A sum of squares for three coupled anharmonic coordinates

(a) A particle in three dimensions has H = −∇² + V with V = 9x⁴ + x²z²/2 + 2y⁴ + 2x²y + y²/4 + 4z² (ħ²/2m = 1). E₀ is its lowest energy. Enclose E₀ between a sum of squares and a Gaussian.
(b) As in (a), with V = 9x⁴ + x²z²/2 + 2y⁴ + 2x²y + y²/2 + 4z².
(c) As in (a), with V = 9x⁴ + x²z²/2 + 2y⁴ + 2x²y + 2y² + 4z².

Bounds are rounded outwards (lower ones down, upper ones up). Gaps and percentages come from the rounded numbers as printed.

(a) For any real vector field W, H = ΣAᵢ†Aᵢ + U with Aᵢ = ∂ᵢ + Wᵢ and U = V + div W − |W|². So E₀ ≥ min U.

W = (3x/2, 3y/2, 3z/2) has div W = 9/2 and |W|² = 9x²/4 + 9y²/4 + 9z²/4, so
  U = 9x⁴ + x²z²/2 + 2y⁴ + 2x²y − 9x²/4 − 2y² + 7z²/4 + 9/2
    = 9(x² + y/9 − 1/8)² + 2(y² − 5/8)² + x²z²/2 + (7/18)(y + 9/28)² + 7z²/4 + 1585/448
and E₀ ≥ 1585/448 > 3.53.

W = (2x, y, 2z) has div W = 5 and |W|² = 4x² + y² + 4z², so
  U = 9x⁴ + x²z²/2 + 2y⁴ + 2x²y − 4x² − 3y²/4 + 5
    = 9(x² + y/9 − 2/9)² + 2(y² − 7/16)² + x²z²/2 + (8/9)(y + 1/4)² + 527/128
and E₀ ≥ 527/128 > 4.11.

W = (2x, 4y/3 + 1/6, 2z) has div W = 16/3 and |W|² = 4x² + 16y²/9 + 4z² + 4y/9 + 1/36, so
  U = 9x⁴ + x²z²/2 + 2y⁴ + 2x²y − 4x² − 55y²/36 − 4y/9 + 191/36
    = 9(x² + y/9 − 2/9)² + 2(y² − 4/9)² + x²z²/2 + 5y²/36 + 1447/324
and E₀ ≥ 1447/324 > 4.46.

Upper bound. Let ψ² be Gaussian with variances (α, β, δ) and mean (0, y₀, 0), so that its kinetic energy is 1/(4α) + 1/(4β) + 1/(4δ). Here ⟨V⟩ = 27α² + αδ/2 + 2y₀⁴ + 12y₀²β + 6β² + 2y₀α + y₀²/4 + β/4 + 4δ. With α = 1/6, β = 1/4, δ = 1/4 and y₀ = −1/20, E₀ ≤ (3/2 + 1 + 1) + (3/4 + 1/48 + 30601/80000 − 1/60 + 101/1600 + 1) < 5.70.

So 4.46 ≤ E₀ ≤ 5.70, a gap of 22% of the zero-point energy. Numerically (uncertified) E₀ ≈ 5.621. On the same scale the lower bounds 3.53, 4.11 and 4.46 miss it by 37%, 27% and 21%, and the upper by 1.4%.

(b) W = (3x/2, 3y/2, 3z/2) has div W = 9/2 and |W|² = 9x²/4 + 9y²/4 + 9z²/4, so
  U = 9x⁴ + x²z²/2 + 2y⁴ + 2x²y − 9x²/4 − 7y²/4 + 7z²/4 + 9/2
    = 9(x² + y/9 − 1/8)² + 2(y² − 9/16)² + x²z²/2 + (7/18)(y + 9/28)² + 7z²/4 + 3303/896
and E₀ ≥ 3303/896 > 3.68.

W = (5x/3, 4y/3, 2z) has div W = 5 and |W|² = 25x²/9 + 16y²/9 + 4z², so
  U = 9x⁴ + x²z²/2 + 2y⁴ + 2x²y − 25x²/9 − 23y²/18 + 5
    = 9(x² + y/9 − 25/162)² + 2(y² − 4/9)² + x²z²/2 + (7/18)(y + 25/63)² + 1091/252
and E₀ ≥ 1091/252 > 4.32.

W = (9x/4, 5y/4 + 1/4, 2z) has div W = 11/2 and |W|² = 81x²/16 + 25y²/16 + 4z² + 5y/8 + 1/16, so
  U = 9x⁴ + x²z²/2 + 2y⁴ + 2x²y − 81x²/16 − 17y²/16 − 5y/8 + 87/16
    = 9(x² + y/9 − 85/288)² + 2(y² − 21/64)² + x²z²/2 + x²/4 + (5/36)(y − 1/8)² + 9085/2048
and E₀ ≥ 9085/2048 > 4.43.

W = (2x, x²/2 + 3y/2, 2z) has div W = 11/2 and |W|² = x⁴/4 + 3x²y/2 + 4x² + 9y²/4 + 4z², so
  U = 35x⁴/4 + x²z²/2 + 2y⁴ + x²y/2 − 4x² − 7y²/4 + 11/2
    = (35/4)(x² − y²/70 − 17/70)² + (1119/560)(y² − 169/373)² + (1/4)(xy + x)² + x²z²/2 + 1706/373
and E₀ ≥ 1706/373 > 4.57.

Upper bound. Here ⟨V⟩ = 27α² + αδ/2 + 2y₀⁴ + 12y₀²β + 6β² + 2y₀α + y₀²/2 + β/2 + 4δ. With α = 1/6, β = 1/4, δ = 1/4 and y₀ = −1/20, E₀ ≤ (3/2 + 1 + 1) + (3/4 + 1/48 + 30601/80000 − 1/60 + 101/800 + 1) < 5.77.

So 4.57 ≤ E₀ ≤ 5.77, a gap of 21% of the zero-point energy. Numerically (uncertified) E₀ ≈ 5.691. On the same scale the lower bounds 3.68, 4.32, 4.43 and 4.57 miss it by 35%, 24%, 22% and 20%, and the upper by 1.4%.

(c) W = (2x, 2y, 2z) has div W = 6 and |W|² = 4x² + 4y² + 4z², so
  U = 9x⁴ + x²z²/2 + 2y⁴ + 2x²y − 4x² − 2y² + 6
    = 9(x² + y/9 − 2/9)² + 2(y² − 5/8)² + x²z²/2 + (7/18)(y + 4/7)² + 1041/224
and E₀ ≥ 1041/224 > 4.647.

W = (2x, 3y/2, 2z) has div W = 11/2 and |W|² = 4x² + 9y²/4 + 4z², so
  U = 9x⁴ + x²z²/2 + 2y⁴ + 2x²y − 4x² − y²/4 + 11/2
    = 9(x² + y/9 − 2/9)² + 2(y² − 5/16)² + x²z²/2 + (8/9)(y + 1/4)² + 615/128
and E₀ ≥ 615/128 > 4.804.

W = (7x/3, 5y/3 + 1/6, 2z) has div W = 6 and |W|² = 49x²/9 + 25y²/9 + 4z² + 5y/9 + 1/36, so
  U = 9x⁴ + x²z²/2 + 2y⁴ + 2x²y − 49x²/9 − 7y²/9 − 5y/9 + 215/36
    = 9(x² + y/9 − 49/162)² + 2(y² − 5/18)² + x²z²/2 + (2/9)(y + 1/9)² + 1213/243
and E₀ ≥ 1213/243 > 4.991.

W = (2x, 2x²/3 + 5y/3, 2z) has div W = 17/3 and |W|² = 4x⁴/9 + 20x²y/9 + 4x² + 25y²/9 + 4z², so
  U = 77x⁴/9 + x²z²/2 + 2y⁴ − 2x²y/9 − 4x² − 7y²/9 + 17/3
    = (77/9)(x² − y/77 − 18/77)² + 2(y² − 5/18)² + x²z²/2 + (230/693)(y − 9/115)² + 93947/18630
and E₀ ≥ 93947/18630 > 5.042.

Upper bound. Here ⟨V⟩ = 27α² + αδ/2 + 2y₀⁴ + 12y₀²β + 6β² + 2y₀α + 2y₀² + 2β + 4δ. With α = 1/6, β = 1/4, δ = 1/4 and y₀ = −1/20, E₀ ≤ (3/2 + 1 + 1) + (3/4 + 1/48 + 30601/80000 − 1/60 + 101/200 + 1) < 6.142.

So 5.042 ≤ E₀ ≤ 6.142, a gap of 18% of the zero-point energy. Numerically (uncertified) E₀ ≈ 6.0704. On the same scale the lower bounds 4.647, 4.804, 4.991 and 5.042 miss it by 23%, 21%, 18% and 17%, and the upper by 1.2%.